Ising network of seven spins with a mode that stretches two bonds

With Pauli matrices X, Y, Z, and no cut-off on the quanta, whose energy is the unit,
H = h + a†a + gV(a + a†), g = 0.4,
h = 0.5(X₁ + X₂ + X₃ + X₄ + X₅ + X₆ + X₇) − 0.25(Z₁Z₂ + Z₂Z₃ + Z₂Z₄ + Z₂Z₅ + Z₃Z₄ + Z₄Z₅ + Z₅Z₆ + Z₅Z₇),
V = Z₂Z₅ + Z₃Z₄.
Enclose the lowest energy E.

Bounds are rounded outwards (lower ones down, upper ones up). Gaps come from the printed numbers.

h has the lowest level −3.821. With |A|² = A†A, dropping |a + gV|² leaves h − 0.16V² ≥ −4.247, where
V² = 2 + 2Z₂Z₃Z₄Z₅.
The bound ignores the commutators
C = [h, V] = −i(Y₂Z₅ + Z₂Y₅ + Y₃Z₄ + Z₃Y₄),
D = [V, C] = −2(X₂ + X₃ + X₄ + X₅),
C†C = 4 + 2(X₂X₅ + X₃X₄) + 2(Y₂Y₃Z₄Z₅ + Y₂Z₃Y₄Z₅ + Z₂Y₃Z₄Y₅ + Z₂Z₃Y₄Y₅).

Eigenstates have ⟨[H, Va]⟩ = ⟨(C − V)a − gV²⟩ = 0. Adding cg times this and its adjoint turns the square into |a + g(1 − c)V − gcC|², and leaves h − g²[(1 + c²)V² − c(1 − c)D + c²C†C]. Its lowest level, a lower bound on E for any c, is at least −4.179 at c = 0.1, −4.163 at 0.15, −4.159 at 0.2, −4.167 at 0.25 and −4.186 at 0.3 (near the best of eleven values tried, 80 ms in all). For c = 0.2 the operator is
h − 0.1664V² + 0.0256D − 0.0064C†C = −0.3584 + 0.5(X₁ + X₆ + X₇) + 0.4488(X₂ + X₃ + X₄ + X₅) − 0.25(Z₁Z₂ + Z₂Z₃ + Z₂Z₄ + Z₂Z₅ + Z₃Z₄ + Z₄Z₅ + Z₅Z₆ + Z₅Z₇) − 0.0128(X₂X₅ + X₃X₄) − 0.0128(Y₂Y₃Z₄Z₅ + Y₂Z₃Y₄Z₅ + Z₂Y₃Z₄Y₅ + Z₂Z₃Y₄Y₅) − 0.3328Z₂Z₃Z₄Z₅.

The adiabatic bound works with the coordinate q = (a + a†)/2 instead. The zero-point energy of an oscillator of frequency κ gives a†a ≥ (1 − κ²)q² − (1 − κ)/2, and what is left can be minimized at each q. The lowest level of h + 0.8qV is concave in q, so it lies above its chords, and its slope is at most 1.6 in size. At q = −1, −0.8, …, 1 it is at least −4.921, −4.655, −4.404, −4.175, −3.977, −3.821, −3.721, −3.684, −3.713, −3.801, −3.94. With κ = 0.4 the worst piece is −3.651 + 1.255q + 0.84q² − 0.3, at q ≈ −0.747, so E ≥ −4.420. A finer and wider grid gives −4.418 at κ = 0.4, and a coherent state at q = −0.6 gives E ≤ −4.043.

Ritz gives −4.023 with 1 quantum, −4.083 with 2 and −4.10114 with 4. From below, E ≥ x if every 128×128 pivot Fₙ = h + n − x − (n + 1)g²VFₙ₊₁⁻¹V is positive, where a completed square shows Fₙ ≥ n/2 for large n. With that and Ritz at 16 quanta, E is in [−4.1016120, −4.1016119] (0.4 s). Relative to the shift from h's level (≈ 0.281) the gaps are 52% (square), 20% (commutator) and 113% (adiabatic).

uncertified means | h | V² | D | C†C
lowest level at c = 0 | −3.79 | 2.86 | 5.84 | 5.72
at c = 0.2 | −3.76 | 3.00 | 5.34 | 5.61
Ritz state, with ⟨a†a⟩ ≈ 0.32 | −3.70 | 3.03 | 4.92 | 6.16

As g varies, with the lower bounds on the left:
g | square | commutator (c) | adiabatic (κ) | E | coherent state
0.1 | −3.846 | −3.839 (0.2) | −3.916 (0.9) | [−3.835, −3.834] | −3.827
0.2 | −3.921 | −3.895 (0.2) | −4.040 (0.75) | [−3.878, −3.877] | −3.852
0.3 | −4.053 | −3.997 (0.2) | −4.202 (0.6) | [−3.960, −3.959] | −3.911
0.4 | −4.247 | −4.159 (0.2) | −4.418 (0.4) | [−4.102, −4.101] | −4.043
0.6 | −4.863 | −4.738 (0.15) | −5.090 (0.2) | [−4.670, −4.669] | −4.638
0.8 | −5.829 | −5.720 (0.1) | −6.130 (0.1) | [−5.669, −5.668] | −5.655